20 bosons with Coulomb and linear forces in 3D

In the 3D continuum (ħ = 1), 20 bosons have H = Σ pᵢ²/2 + Σ (−1/rᵢⱼ + 2rᵢⱼ), with 190 pairs. Bound the lowest energy E at zero total momentum.

Final and intermediate bounds are rounded outwards (lower ones down, upper ones up), with their coefficients rounded in the safe direction. Gaps come from the printed numbers.

1. Hall and Post's identity. At zero total momentum Σ pᵢ² = Σ (pᵢ − pⱼ)²/20, so H is 1/10 of a sum over pairs of h = −∇² − 10/r + 20r.

2. A Coulomb envelope. Positive powers of r are convex in 1/r, so they lie above their tangents, and −∇² − g/r ≥ −g²/(2ℓ + 2)² at angular momentum ℓ.
Touching at r = 0.2, h ≥ −∇² + 8 − 10.8/r ≥ 8 − 10.8²/4 = −21.16.
So E ≥ 19(−21.16) ≥ −402.1.

3. Local energies. If φu > 0 and Q = r(h − ε)(φu)/φ ≥ 0, then h ≥ ε at that angular momentum, by Barta's inequality. The polynomial u is the series solution of Q = 0, cut off and rounded down.
ε = −20.0, φ = exp(−6.4r): Q = −ru″ − (2 − 12.8r)u′ + (2.8 − 20.96r + 20r²)u.
Then u = 1 + 1.4r gives Q ≥ 0.88r − 9.35r² + 28r³ ≥ 0, as 9.35² ≤ 4·0.88·28.
ε = −19.50, φ = exp(−7.4r): Q = −ru″ − (2 − 14.8r)u′ + (4.8 − 35.26r + 20r²)u.
Then u = 1 + 2.4r + 1.963r² gives Q ≥ 0.002r + 2.9032r² − 21.216r³ + 39.26r⁴ ≥ 0, as 21.216² ≤ 4·2.9032·39.26.
The first polynomial gives E ≥ 19(−20.0) = −380, and the last E ≥ 19(−19.50) = −370.5.

4. A trial state. With all 20 in exp(−r²/2), the relative motion has the oscillator energy 57/2, half of it kinetic, and Σ⟨1/rᵢⱼ⟩ = 190·√(2/π) ≥ 151.59 and Σ⟨rᵢⱼ⟩ = 190·2√(2/π) ≤ 303.20.

5. The upper bound. Stretching that state by t gives ⟨H⟩ ≤ 57/(4t²) − 151.59/t + 606.4t. At t = 0.17, E ≤ −295.5.

Result: −370.5 ≤ E ≤ −295.5. Relative to the trial state's kinetic energy, (57/4)/0.17² ≈ 493, the gaps are 21.6% (Coulomb envelope), 17.1% (first polynomial) and 15.2% (last polynomial). The pair's numerical solution, which guided each ε, would give −368.0 (uncertified).

Second case. 20 bosons have H = Σ pᵢ²/2 + Σ (−1/rᵢⱼ + 5rᵢⱼ), with 190 pairs.

1. Hall and Post's identity. At zero total momentum Σ pᵢ² = Σ (pᵢ − pⱼ)²/20, so H is 1/10 of a sum over pairs of h = −∇² − 10/r + 50r.

2. A Coulomb envelope.
Touching at r = 0.17, h ≥ −∇² + 17 − 11.445/r ≥ 17 − 11.445²/4 ≥ −15.75.
So E ≥ 19(−15.75) = −1197/4 ≥ −299.3.

3. Local energies.
ε = −13.1, φ = exp(−7.4r): Q = −ru″ − (2 − 14.8r)u′ + (4.8 − 41.66r + 50r²)u.
Then u = 1 + 2.4r gives Q ≥ 5.38r − 50.0r² + 120r³ ≥ 0, as 50.0² ≤ 4·5.38·120.
ε = −12.2, φ = exp(−8.7r): Q = −ru″ − (2 − 17.4r)u′ + (7.4 − 63.49r + 50r²)u.
Then u = 1 + 3.7r + 4.71r² gives Q ≥ 0.01r + 13.84r² − 114.1r³ + 235.5r⁴ ≥ 0, as 114.1² ≤ 4·13.84·235.5.
ε = −11.96, φ = exp(−9.8r): Q = −ru″ − (2 − 19.6r)u′ + (9.6 − 84.08r + 50r²)u.
Then u = 1 + 4.8r + 9.34r² + 8.51r³ gives Q ≥ 0.04r + 0.088r² + 36.77r³ − 248.6r⁴ + 425.5r⁵ ≥ 0, as 248.6² ≤ 4·36.77·425.5.
The first polynomial gives E ≥ 19(−13.1) = −248.9, and the last E ≥ 19(−11.96) ≥ −227.3.

4. A trial state. As in the last case.

5. The upper bound. Stretching that state by t gives ⟨H⟩ ≤ 57/(4t²) − 151.59/t + 1516t. At t = 0.153, E ≤ −150.0.

Result: −227.3 ≤ E ≤ −150.0. Relative to the trial state's kinetic energy, (57/4)/0.153² ≈ 609, the gaps are 24.5% (Coulomb envelope), 16.2% (first polynomial) and 12.7% (last polynomial). The pair's numerical solution would give −223.9 (uncertified).

Third case. 20 bosons have H = Σ pᵢ²/2 + Σ (−1/rᵢⱼ + 12rᵢⱼ), with 190 pairs.

1. Hall and Post's identity. At zero total momentum Σ pᵢ² = Σ (pᵢ − pⱼ)²/20, so H is 1/10 of a sum over pairs of h = −∇² − 10/r + 120r.

2. A Coulomb envelope.
Touching at r = 0.16, h ≥ −∇² + 38.4 − 13.072/r ≥ 38.4 − 13.072²/4 ≥ −4.32.
So E ≥ 19(−4.32) ≥ −82.1.

3. Local energies.
ε = 0, φ = exp(−9r): Q = −ru″ − (2 − 18r)u′ + (8 − 81r + 120r²)u.
Then u = 1 + 4r gives Q ≥ 23r − 204r² + 480r³ ≥ 0, as 204² ≤ 4·23·480.
ε = 2.0, φ = exp(−11r): Q = −ru″ − (2 − 22r)u′ + (12 − 123r + 120r²)u.
Then u = 1 + 6r + 13.5r² gives Q ≥ 138r² − 940.5r³ + 1620r⁴ ≥ 0, as 940.5² ≤ 4·138·1620.
ε = 3.2, φ = exp(−12r): Q = −ru″ − (2 − 24r)u′ + (14 − 147.2r + 120r²)u.
Then u = 1 + 7r + 19.8r² + 26.4r³ gives Q ≥ 0.4r² + 195.8r³ − 1511r⁴ + 3168r⁵ ≥ 0, as 1511² ≤ 4·195.8·3168.
ε = 3.5, φ = exp(−13r): Q = −ru″ − (2 − 26r)u′ + (16 − 172.5r + 120r²)u.
Then u = 1 + 8r + 27.25r² + 49.41r³ + 45.19r⁴ gives Q ≥ 0.08r² + 0.115r³ + 169.57r⁴ − 1866.1r⁵ + 5422.8r⁶ ≥ 0, as 1866.1² ≤ 4·169.57·5422.8.
The first polynomial gives E ≥ 19·0 = 0, and the last E ≥ 19·3.5 = 66.5.

4. A trial state. As in the last case.

5. The upper bound. Stretching that state by t gives ⟨H⟩ ≤ 57/(4t²) − 151.59/t + 3638.4t. At t = 0.132, E ≤ 149.7.

Result: 66.5 ≤ E ≤ 149.7. Relative to the trial state's kinetic energy, (57/4)/0.132² ≈ 818, the gaps are 28.3% (Coulomb envelope), 18.3% (first polynomial) and 10.2% (last polynomial). The pair's numerical solution would give 72.8 (uncertified).